Moment hierarchy for the transverse-field Ising ferromagnet on a bond-depleted face-centred cubic lattice, J = (−0.5, −0.5, −1), h = 5

Spins 1/2 with Pauli matrices X, Y, Z sit on an infinite face-centred cubic lattice with 1/3 of its bonds removed. Its 3D cell has two sites (A1, A2), and A2(−1,1,0) is A2 shifted by (−1,1,0) cells. Each cell's eight bonds form three symmetry classes:
class 1, J₁ = −0.5: A1–A2, A1–A2(−1,1,0), A1–A2(1,0,1), A1–A2(0,1,1) (making sheets)
class 2, J₂ = −0.5: A1–A1(1,0,0), A2–A2(0,1,0) (making chains)
class 3, J₃ = −1: A1–A1(1,−1,0), A2–A2(1,−1,0) (making chains)
H = Σ J ZᵢZⱼ − h Σ Xᵢ counts each bond once, with h = 5. Bound the ground-state energy per site, e.

Bounds and proved ranges are rounded outwards (lower ends down, upper ends up). Gaps and percentages come from the printed numbers.

Let z₁, z₂, z₃ be the means of ⟨ZZ⟩ over each class and x that of ⟨X⟩ over the sites. Then e = −z₁ − 0.5 z₂ − z₃ − 5x. A site's X term anticommutes with its half of its bonds, of norm 2.5. Their squares add, so e ≥ −√(5² + 2.5²) ≥ −5.5902.

Any state bounds e from above. These repeat a unit along the given cell vectors, perhaps with commuting or disjoint gates on top, so that interval arithmetic can evaluate them on the infinite lattice.
optimized unit | repeated by | e ≤
two unentangled spins | (1,0,0) (0,1,0) (0,0,1) | −5 + 10⁻⁶
two spins with 8 commuting gates exp(−iθSᶻSᶻ), one a bond, in local axes | (1,0,0) (0,1,0) (0,0,1) | −5.0937
one 16-site cluster | (2,−1,1) (1,2,0) (1,−1,−1) | −5.0597
one 16-site cluster joined by four 4-site gates | (3,−1,0) (1,−2,1) (0,1,1) | −5.0850

The matrix ⟨P†Q⟩ over any list of operators is positive semidefinite in every state. A ground state averaged over symmetries keeps its energy, so entries can be equated under translations and 4 point operations, and many vanish or coincide by spin symmetries and time reversal. Optimizing over the remaining entries, or moments, is a semidefinite program, whose dual certificate is verified in interval arithmetic. The list is centred on A1, with 1 included, and reach is the sum of an operator's sites' distances from the centre, in bonds. For example, with A1, A2, A1(1,0,0), A1(1,−1,0) as sites 0 to 3, the matrix's real part includes
P \ Q | Z₀ | Z₁ | Z₂ | Z₃ | iY₀
Z₀ | 1 | z₁ | z₂ | z₃ | x
Z₁ | z₁ | 1 | ⟨Z₁Z₂⟩ | z₁ | 0
Z₂ | z₂ | ⟨Z₁Z₂⟩ | 1 | ⟨Z₂Z₃⟩ | 0
Z₃ | z₃ | z₁ | ⟨Z₂Z₃⟩ | 1 | 0
iY₀ | x | 0 | 0 | 0 | 1

rung | operators added (how many) | moments | e ≥ | relative gap to −5.0937 | uncertified z₁, z₂, z₃, x | seconds
1 | X, Y, Z to reach 1 (27); H's own bond strings to reach 1 (8) | 71 | −5.1622 | 1.3% | 0.18, 0.18, 0.22, 0.93 | <0.1
2 | X, Y, Z to reach 2 (117); H's own bond strings to reach 2 (14) | 419 | −5.1085 | 0.29% | 0.10, 0.09, 0.14, 0.96 | 0.1
3 | other Pauli strings on bonds to reach 1 (64) | 1000 | −5.1058 | 0.24% | 0.09, 0.08, 0.14, 0.97 | 0.6
4 | X, Y, Z to reach 3 (321); H's own bond strings to reach 3 (58); other Pauli strings on bonds to reach 2 (112) | 4312 | −5.1017 | 0.16% | 0.08, 0.07, 0.12, 0.97 | 30

Starting from rung 3's −5.1058, each group of operators is either dropped or extended by one shell, and the extensions' gains were used to choose rung 4:
operators | e ≥ if dropped | next reach (how many) | moments | e ≥ if extended
X, Y, Z | −5.1585 | 3 (321) | 2755 | −5.1018
H's own bond strings | −5.1058 | 3 (58) | 1700 | −5.1058
other Pauli strings on bonds | −5.1085 | 2 (112) | 1514 | −5.1056
Dropping X, Y, Z costs most, 0.0527 or 436% of that rung's gap. Of the extensions that were run, that of X, Y, Z gains most, 0.004 or 33% of that rung's gap.

Rung 4 raises the −5.5902 found by hand to −5.1017, with a separate certificate that isn't printed. So −5.1017 ≤ e ≤ −5.0937, which is 0.0937 to 0.1017 below the unentangled state's −5. Quantum Monte Carlo on 1200 sites at temperature 1/10 gives an uncertified −5.1034 ± 0.0020, which is 0.0017 below the lower bound, but within its error of it. Minimizing and maximizing a mean under rung 3 and e ≤ −5.0937 bounds it too.
symmetry-averaged mean | rung 4, uncertified | best trial state | proved range
z₁ | 0.081 | 0.064 | 0.040 to 0.165
z₂ | 0.065 | 0.047 | 0.015 to 0.158
z₃ | 0.123 | 0.104 | not run
x | 0.973 | 0.980 | 0.932 to 0.988
ZZ on A1–A1(0,1,0) (2 steps) | 0.029 | not run | −0.024 to 0.132
ZZ on A1–A2(0,1,0) (2 steps) | 0.023 | not run | −0.035 to 0.127
ZZ on A1–A1(0,0,1) (3 steps) | 0.013 | not run | −0.079 to 0.147
ZZ on A1–A1(1,1,0) (3 steps) | 0.011 | not run | not run
ZZ on A1–A1(0,2,0) (4 steps) | 0.010 | not run | not run

At other values of h, rung 3 and a state with commuting gates, its repeating unit and angles chosen afresh for each row, give these bounds, beside the rung's uncertified means:
h | e ≥ | e ≤ | relative gap | z₁ | z₂ | z₃ | x | ZZ on A1–A1(0,1,0)
2 | −2.9085 | −2.9027 | 0.20% | 0.83 | 0.83 | 0.83 | 0.41 | 0.83
3 | −3.4313 | −3.4140 | 0.51% | 0.61 | 0.60 | 0.62 | 0.63 | 0.60
4 | −4.1769 | −4.1470 | 0.72% | 0.29 | 0.28 | 0.32 | 0.86 | 0.26
6 | −6.0825 | −6.0774 | 0.084% | 0.06 | 0.05 | 0.10 | 0.98 | 0.02
7 | −7.0687 | −7.0659 | 0.040% | 0.05 | 0.04 | 0.08 | 0.99 | 0.01
9 | −9.0519 | −9.0507 | 0.013% | 0.03 | 0.03 | 0.06 | 0.99 | 0.01